H₄³⁺ as a butterfly: a two-sided bound from Temple's inequality, with the next level bounded by Sturmians

An electron moves around these fixed nuclei, with positions (x, y, z) in bohr:
  1: charge 1 at (0, 0.8, −0.36)
  2: charge 1 at (0, −0.8, −0.36)
  3: charge 1 at (1.2, 0, 0.36)
  4: charge 1 at (−1.2, 0, 0.36)
E is the ground-state energy. In atomic units, without the constant repulsion between the nuclei, H = −∇²/2 + V, where V is the sum over the nuclei of −(charge)/(distance from the nucleus). Write Δ for ∇².
A variational calculation with many Gaussians gives E ≈ −2.6060 (computed). It guides the search, but the proof does not rely on it. The task is to bound E from both sides, without a basis set. Proved bounds are rounded outwards at each step, and the window comes from the printed bounds.

Let E₁ be the next level among states that are even in x and y, as the lowest one is. On these states (H − E)(H − E₁) ≥ 0, as no level lies between. For a trial state with mean ⟨H⟩ < E₁ and variance σ² = ⟨H²⟩ − ⟨H⟩², that gives
  ⟨H⟩ − σ²/(E₁ − ⟨H⟩) ≤ E ≤ ⟨H⟩ (Temple's inequality).
E₁ may be replaced by a proved lower bound that is still above ⟨H⟩, but not by a variational estimate, which is too high. So first bound E₁ from below.

Let T = (k² − ∇²)/2. By the Birman–Schwinger principle, H has as many levels below −k²/2 as −kT⁻¹V has eigenvalues above k. For one nucleus of charge Z, that operator's eigenvalues are Z/n, and its eigenfunctions are the Sturmians of shell n, which are hydrogen-like orbitals that all have the exponent k. Keep the shells n ≤ N on each nucleus, and raise its other eigenvalues to Z/(N + 1). In the inner product ⟨f|T|g⟩, that gives
  −kT⁻¹V ≤ C + F,
where the number C is the sum of Z/(N + 1) over the nuclei, and F is the sum of Z(1/n − 1/(N + 1)) times the projection on each shell that is kept. F has finite rank, so its eigenvalues are those of a small matrix of the Sturmians' overlaps. These are polynomials times exponentials, such as (1 + kR) exp(−kR) for two 1s Sturmians a distance R apart. If C plus F's second largest eigenvalue on these states is at most k, then E₁ ≥ −k²/2. Each step tries one more shell on each group of nuclei, up to N = 3, and keeps the best if it gains enough. Here are the smallest such k, rounded up, as shells are added, where N is listed for the groups of nuclei {1, 2} and {3, 4}:
  N | size of the matrix | C | k | F's two largest eigenvalues | −k²/2, rounded down
  1, 1 | 2 | 2.000 | 2.44 | 0.628, 0.431 | −2.98
  2, 1 | 5 | 1.667 | 2.16 | 0.903, 0.485 | −2.34 (kept)
  1, 2 | 5 | 1.667 | 2.19 | 0.838, 0.521 | −2.40
  3, 1 | 11 | 1.500 | 2.07 | 1.083, 0.568 | −2.15
  2, 2 | 8 | 1.333 | 1.91 | 1.198, 0.573 | −1.83 (kept)
  3, 2 | 14 | 1.167 | 1.83 | 1.400, 0.662 | −1.68
  2, 3 | 14 | 1.167 | 1.82 | 1.400, 0.652 | −1.66 (kept)
  3, 3 | 20 | 1.000 | 1.77 | 1.590, 0.761 | −1.57 (kept)
At k = 1.77, the condition was verified in interval arithmetic, which proves E₁ ≥ −1.57.

Terms that are alike share a coefficient, and are written as sums:
  Σ is over all the nuclei
  Σ_A is over nuclei 1 and 2
  Σ_B is over nuclei 3 and 4
  Σ_K is over the pair (1, 2), 1.6 apart
  Σ_L is over the pairs (1, 3), (1, 4), (2, 3) and (2, 4), 1.6 apart
  Σ_T is over the triples (1, 2, 3) and (1, 2, 4)
Inside a sum, a, b and d are the electron's distances from the first, second and third nucleus. So |∇a| = 1 and Δa = 2/a, and c = ∇a·∇b is the cosine of the angle between the directions to the two nuclei. Also r² = x² + y² + z².

Now take ψ = P, with P a combination of Slater-like functions, so that Hψ = VP − ΔP/2. The variance is the mean square of Hψ/ψ − ⟨H⟩, the deviation of the local energy. The tables of regions show where that is large, but do not steer the search. Each round scans a fixed list of functions, with exponents and constants sized from the variational calculation, skipping any that are nearly combinations of those in use. Of the candidates that do not raise ⟨H⟩ too far, it keeps the one that gives the least σ². The others shown are sampled afterwards, favouring a low σ² or ⟨H⟩ but leaving out near-ties with the one kept. These rounds are only computed, and the last state is then treated rigorously.

Using the computed E, draw an exponent at random near 0.9√(−2E), and round it. Start with equal orbitals on all the nuclei, P = Σ(exp(−2.2a)).
Then ⟨H⟩ ≈ −2.31 and σ² ≈ 4.0. Temple's correction is about 4.0/0.74 ≈ 5.4.

Round 1. The variance comes from these regions:
  region | probability | share of σ² | mean deviation there
  within 0.5 of nucleus 1 or 2 | 16% | 41% | 1.4
  within 0.5 of nucleus 3 or 4 | 15% | 46% | 1.9
  elsewhere | 69% | 13% | −0.7
Some of the candidates have these Laplacians:
  f = Σ_K((a + b) exp(−1.1a − 1.1b)), Δf = Σ_K((2/a − 2.2(a + b)/a + 2/b − 2.2(a + b)/b − 4.4(1 + c) + 2.42(1 + c)(a + b)) exp(−1.1a − 1.1b)).
  f = y² exp(−4√(1 + r²)), Δf = (2 + 16r²y²/(1 + r²) + 4r²y²/((1 + r²)√(1 + r²)) − 28y²/√(1 + r²)) exp(−4√(1 + r²)).
  f = exp(−2.2√(3 + r²)), Δf = (4.84r²/(3 + r²) + 2.2r²/((3 + r²)√(3 + r²)) − 6.6/√(3 + r²)) exp(−2.2√(3 + r²)).
  f = Σ_K((a − b) exp(−2.2a) + (b − a) exp(−2.2b)), Δf = Σ_K((2/a − 2/b − 8.8 + 4.4b/a + 4.84a − 4.84b + 4.4c) exp(−2.2a) + (−2/a + 2/b − 8.8 + 4.4a/b − 4.84a + 4.84b + 4.4c) exp(−2.2b)).
  f = Σ_L(exp(−2.2b)/(3 + a)), Δf = Σ_L((−4.4/(b(3 + a)) + 4.84/(3 + a) − 2/(a(3 + a)²) + 4.4c/(3 + a)² + 2/(3 + a)³) exp(−2.2b)).
With the coefficients that minimize σ² for each of the 90 candidates, the results include:
  function | its coefficient | ⟨H⟩ | σ²
  Σ_K((a + b) exp(−1.1a − 1.1b)) | 7.7 | −2.560 | 0.0896
  y² exp(−4√(1 + r²)) | 120 | −2.232 | 2.90
  exp(−2.2√(3 + r²)) | 73 | −2.594 | 0.0597
  Σ_T((a + b + d) exp(−0.74a − 0.74b − 0.74d)) | 3.2 | −2.590 | 0.0410
  Σ_K((a − b) exp(−2.2a) + (b − a) exp(−2.2b)) | 0.33 | −2.340 | 2.81
  Σ_K(exp(−2.2b)/(3 + a) + exp(−2.2a)/(3 + b)) | 1.5 | −2.334 | 3.94
  Σ_L(exp(−2.2b)/(3 + a)) | no gain (meaning under about 1%)
Keep Σ_T((a + b + d) exp(−0.74a − 0.74b − 0.74d)). Rounded, P = Σ(exp(−2.2a)) + 3 Σ_T((a + b + d) exp(−0.74a − 0.74b − 0.74d)).
Then ⟨H⟩ ≈ −2.591 and σ² ≈ 0.042. Temple's correction is about 0.042/1.0 ≈ 0.042.

Round 2. The variance comes from these regions:
  region | probability | share of σ² | mean deviation there
  within 0.5 of nucleus 1 or 2 | 11% | 15% | −0.19
  within 0.5 of nucleus 3 or 4 | 6% | 20% | −0.03
  in between | 82% | 63% | 0.02
  over 2 from every nucleus | 1% | 2% | 0.24
Some of the candidates have these Laplacians:
  f = z exp(−4√(1 + r²)), Δf = (16r²z/(1 + r²) + 4r²z/((1 + r²)√(1 + r²)) − 20z/√(1 + r²)) exp(−4√(1 + r²)).
  f = Σ_L(b exp(−2.2a)), Δf = Σ_L((2/b − 4.4b/a + 4.84b − 4.4c) exp(−2.2a)).
  f = Σ_L(exp(−1.1a − 1.1b)), Δf = Σ_L((−2.2/a − 2.2/b + 2.42(1 + c)) exp(−1.1a − 1.1b)).
With the coefficients that minimize σ² for each of the 89 candidates, the results include:
  function | its coefficient | ⟨H⟩ | σ²
  Σ_T(exp(−0.74a − 0.74b − 0.74d)) | 6.4 | −2.6031 | 0.0105
  z exp(−4√(1 + r²)) | no gain
  Σ_L(b exp(−2.2a)) | 0.031 | −2.5901 | 0.0404
  Σ_L(exp(−1.1a − 1.1b)) | 4.1 | −2.6006 | 0.0172
Keep Σ_T(exp(−0.74a − 0.74b − 0.74d)). Rounded, P = Σ(exp(−2.2a)) + 2.2 Σ_T((a + b + d) exp(−0.74a − 0.74b − 0.74d)) + 6 Σ_T(exp(−0.74a − 0.74b − 0.74d)).
Then ⟨H⟩ ≈ −2.603 and σ² ≈ 0.011. Temple's correction is about 0.011/1.0 ≈ 0.011.

Round 3. The variance comes from these regions:
  region | probability | share of σ² | mean deviation there
  within 0.5 of nucleus 1 or 2 | 12% | 16% | −0.10
  within 0.5 of nucleus 3 or 4 | 6% | 34% | −0.03
  in between | 81% | 48% | 0.01
  over 2 from every nucleus | 1% | 2% | 0.13
Some of the candidates have these Laplacians:
  f = y² exp(−2.2√(3 + r²))/(3 + r²), Δf = (2/(3 + r²) − 15.4y²/((3 + r²)√(3 + r²)) − 14y²/(3 + r²)² + 4.84r²y²/(3 + r²)² + 11r²y²/((3 + r²)²√(3 + r²)) + 8r²y²/(3 + r²)³) exp(−2.2√(3 + r²)).
  f = z exp(−2.2√(3 + r²))/(3 + r²), Δf = (−11z/((3 + r²)√(3 + r²)) − 10z/(3 + r²)² + 4.84r²z/(3 + r²)² + 11r²z/((3 + r²)²√(3 + r²)) + 8r²z/(3 + r²)³) exp(−2.2√(3 + r²)).
  f = Σ_L((b² − a²) exp(−6b)), Δf = Σ_L((12a²/b − 36b − 36a² + 24ac + 36b²) exp(−6b)).
  f = Σ_L((b² − a²) exp(−4b)), Δf = Σ_L((8a²/b − 24b − 16a² + 16ac + 16b²) exp(−4b)).
With the coefficients that minimize σ² for each of the 88 candidates, the results include:
  function | its coefficient | ⟨H⟩ | σ²
  y² exp(−2.2√(3 + r²))/(3 + r²) | 23 | −2.6038 | 0.00946
  z exp(−2.2√(3 + r²))/(3 + r²) | 36 | −2.6045 | 0.00772
  Σ_L((b² − a²) exp(−6b)) | 0.019 | −2.6036 | 0.00654
  Σ_L(exp(−1.1a − 1.1b)) | 1.5 | −2.6040 | 0.00795
  Σ_L((b² − a²) exp(−4b)) | 0.027 | −2.6036 | 0.00628
Keep Σ_L((b² − a²) exp(−4b)). Rounded, P = Σ(exp(−2.2a)) + 2 Σ_T((a + b + d) exp(−0.74a − 0.74b − 0.74d)) + 5 Σ_T(exp(−0.74a − 0.74b − 0.74d)) + 0.027 Σ_L((b² − a²) exp(−4b)).
Then ⟨H⟩ ≈ −2.6034 and σ² ≈ 0.0064. Temple's correction is about 0.0064/1.0 ≈ 0.0064.

Round 4. The variance comes from these regions:
  region | probability | share of σ² | mean deviation there
  within 0.5 of nucleus 1 or 2 | 12% | 24% | −0.06
  within 0.5 of nucleus 3 or 4 | 6% | 5% | −0.05
  in between | 81% | 68% | 0.01
  over 2 from every nucleus | 1% | 3% | 0.13
Some of the candidates have these Laplacians:
  f = Σ_L(ab exp(−2a − 2b)), Δf = Σ_L((2a/b + 2b/a − 8a − 8b + 2c + 8ab − 4ac − 4bc + 8abc) exp(−2a − 2b)).
  f = Σ_A(a exp(−4a)), Δf = Σ_A((2/a − 16 + 16a) exp(−4a)).
  f = Σ_L((b − a) exp(−2.2b)), Δf = Σ_L((−2/a + 2/b − 8.8 + 4.4a/b − 4.84a + 4.84b + 4.4c) exp(−2.2b)).
  f = Σ_A(a exp(−6a)), Δf = Σ_A((2/a − 24 + 36a) exp(−6a)).
  f = Σ_B(a³ exp(−2.2a)), Δf = Σ_B((12a − 17.6a² + 4.84a³) exp(−2.2a)).
  f = Σ_L(exp(−1.1a − 2.2b)), Δf = Σ_L((−2.2/a − 4.4/b + 1.21(5 + 4c)) exp(−1.1a − 2.2b)).
With the coefficients that minimize σ² for each of the 87 candidates, the results include:
  function | its coefficient | ⟨H⟩ | σ²
  Σ_L(ab exp(−2a − 2b)) | 2.3 | −2.6044 | 0.00407
  Σ_A(a exp(−4a)) | 0.33 | −2.6039 | 0.00422
  Σ_L((b − a) exp(−2.2b)) | no gain
  Σ_A(a exp(−6a)) | 0.29 | −2.6038 | 0.00506
  z exp(−2.2√(3 + r²))/(3 + r²) | 25 | −2.6048 | 0.00468
  Σ_B(a³ exp(−2.2a)) | −0.091 | −2.6037 | 0.00579
  Σ_L(exp(−1.1a − 2.2b)) | 0.25 | −2.6037 | 0.00598
Keep Σ_L(ab exp(−2a − 2b)). Rounded, P = Σ(exp(−2.2a)) + 1.5 Σ_T((a + b + d) exp(−0.74a − 0.74b − 0.74d)) + 4 Σ_T(exp(−0.74a − 0.74b − 0.74d)) + 0.02 Σ_L((b² − a²) exp(−4b)) + 2.3 Σ_L(ab exp(−2a − 2b)).
Then ⟨H⟩ ≈ −2.6044 and σ² ≈ 0.0042. Temple's correction is about 0.0042/1.0 ≈ 0.0042.

Round 5. The variance comes from these regions:
  region | probability | share of σ² | mean deviation there
  within 0.5 of nucleus 1 or 2 | 12% | 20% | −0.05
  within 0.5 of nucleus 3 or 4 | 6% | 15% | 0.03
  in between | 81% | 63% | within ±0.005
  over 2 from every nucleus | 1% | 2% | 0.07
Some of the candidates have these Laplacians:
  f = Σ_L(exp(−2a − 2b)), Δf = Σ_L((−4/a − 4/b + 8 + 8c) exp(−2a − 2b)).
  f = Σ_K(b exp(−2.2a) + a exp(−2.2b)), Δf = Σ_K((2/b − 4.4b/a + 4.84b − 4.4c) exp(−2.2a) + (2/a − 4.4a/b + 4.84a − 4.4c) exp(−2.2b)).
With the coefficients that minimize σ² for each of the 86 candidates, the results include:
  function | its coefficient | ⟨H⟩ | σ²
  Σ_L(exp(−2a − 2b)) | 0.89 | −2.6045 | 0.00360
  y² exp(−4√(1 + r²)) | 12 | −2.6048 | 0.00307
  Σ_K(b exp(−2.2a) + a exp(−2.2b)) | 0.043 | −2.6046 | 0.00395
  z exp(−2.2√(3 + r²))/(3 + r²) | 20 | −2.6053 | 0.00265
Keep z exp(−2.2√(3 + r²))/(3 + r²). Rounded, P = Σ(exp(−2.2a)) + 1.5 Σ_T((a + b + d) exp(−0.74a − 0.74b − 0.74d)) + 4.5 Σ_T(exp(−0.74a − 0.74b − 0.74d)) + 0.02 Σ_L((b² − a²) exp(−4b)) + 2.3 Σ_L(ab exp(−2a − 2b)) + 20z exp(−2.2√(3 + r²))/(3 + r²).
Then ⟨H⟩ ≈ −2.6053 and σ² ≈ 0.0027. Temple's correction is about 0.0027/1.0 ≈ 0.0027.

Round 6. The variance comes from these regions:
  region | probability | share of σ² | mean deviation there
  within 0.5 of nucleus 1 or 2 | 12% | 33% | −0.06
  within 0.5 of nucleus 3 or 4 | 6% | 18% | within ±0.005
  in between | 81% | 47% | 0.007
  over 2 from every nucleus | 1% | 2% | 0.07
Some of the candidates have these Laplacians:
  f = Σ_A(a exp(−2.2a)), Δf = Σ_A((2/a − 8.8 + 4.84a) exp(−2.2a)).
  f = Σ_A(exp(−2.2a)/(1 + a)), Δf = Σ_A((−4.4/(a(1 + a)) + 4.84/(1 + a) − 2/(a(1 + a)²) + 4.4/(1 + a)² + 2/(1 + a)³) exp(−2.2a)).
  f = Σ_B(exp(−6a)), Δf = Σ_B((36 − 12/a) exp(−6a)).
  f = Σ_L(exp(−2.2a)/(1 + b)), Δf = Σ_L((−4.4/(a(1 + b)) + 4.84/(1 + b) − 2/(b(1 + b)²) + 4.4c/(1 + b)² + 2/(1 + b)³) exp(−2.2a)).
With the coefficients that minimize σ² for each of the 85 candidates, the results include:
  function | its coefficient | ⟨H⟩ | σ²
  Σ_A(a exp(−2.2a)) | 0.37 | −2.60575 | 0.00110
  y² exp(−2.2√(3 + r²))/(3 + r²) | 19 | −2.60576 | 0.00151
  Σ_A(exp(−2.2a)/(1 + a)) | −0.099 | −2.60522 | 0.00224
  Σ_B(exp(−6a)) | 0.069 | −2.60540 | 0.00232
  Σ_L(exp(−2.2a)/(1 + b)) | no gain
Keep Σ_A(a exp(−2.2a)). Rounded, P = Σ(exp(−2.2a)) + 1.13 Σ_T((a + b + d) exp(−0.74a − 0.74b − 0.74d)) + 4.6 Σ_T(exp(−0.74a − 0.74b − 0.74d)) + 0.033 Σ_L((b² − a²) exp(−4b)) + 1.1 Σ_L(ab exp(−2a − 2b)) + 26z exp(−2.2√(3 + r²))/(3 + r²) + 0.37 Σ_A(a exp(−2.2a)).
Then ⟨H⟩ ≈ −2.6058 and σ² ≈ 0.0011. Temple's correction is about 0.0011/1.0 ≈ 0.0011.

Round 7. The variance comes from these regions:
  region | probability | share of σ² | mean deviation there
  within 0.5 of nucleus 1 or 2 | 12% | 14% | −0.021
  within 0.5 of nucleus 3 or 4 | 6% | 29% | 0.04
  in between | 81% | 51% | −0.001
  over 2 from every nucleus | 1% | 6% | 0.07
Some of the candidates have these Laplacians:
  f = Σ_L(b² exp(−2.2a)), Δf = Σ_L((6 − 4.4b²/a + 4.84b² − 8.8bc) exp(−2.2a)).
  f = Σ_K(ab exp(−1.1a − 1.1b)), Δf = Σ_K((2a/b + 2b/a − 2.2a(2 + c) − 2.2b(2 + c) + 2c + 2.42ab(1 + c)) exp(−1.1a − 1.1b)).
With the coefficients that minimize σ² for each of the 84 candidates, the results include:
  function | its coefficient | ⟨H⟩ | σ²
  Σ_L(b² exp(−2.2a)) | no gain
  Σ_K(b exp(−2.2a) + a exp(−2.2b)) | 0.045 | −2.60580 | 9.43×10⁻⁴
  Σ_K(ab exp(−1.1a − 1.1b)) | −0.60 | −2.60590 | 7.35×10⁻⁴
Keep Σ_K(ab exp(−1.1a − 1.1b)). Rounded, P = Σ(exp(−2.2a)) + 1.5 Σ_T((a + b + d) exp(−0.74a − 0.74b − 0.74d)) + 4.5 Σ_T(exp(−0.74a − 0.74b − 0.74d)) + 0.03 Σ_L((b² − a²) exp(−4b)) + 0.94 Σ_L(ab exp(−2a − 2b)) + 26z exp(−2.2√(3 + r²))/(3 + r²) + 0.44 Σ_A(a exp(−2.2a)) − 0.6 Σ_K(ab exp(−1.1a − 1.1b)).
Then ⟨H⟩ ≈ −2.60589 and σ² ≈ 7.5×10⁻⁴. Temple's correction is about 7.5×10⁻⁴/1.0 ≈ 7.5×10⁻⁴.
One more round still finds a gain, but only seven rounds were planned, so stop here.

For the last state kept, integration with interval arithmetic on boxes, with separate bounds at the nuclei and far away, gives −2.605953 ≤ ⟨H⟩ ≤ −2.605834 and σ² ≤ 7.49×10⁻⁴. Temple's correction is at most 7.49×10⁻⁴/1.03 ≤ 7.28×10⁻⁴, which proves −2.606681 ≤ E ≤ −2.605834, a window of 8.5×10⁻⁴.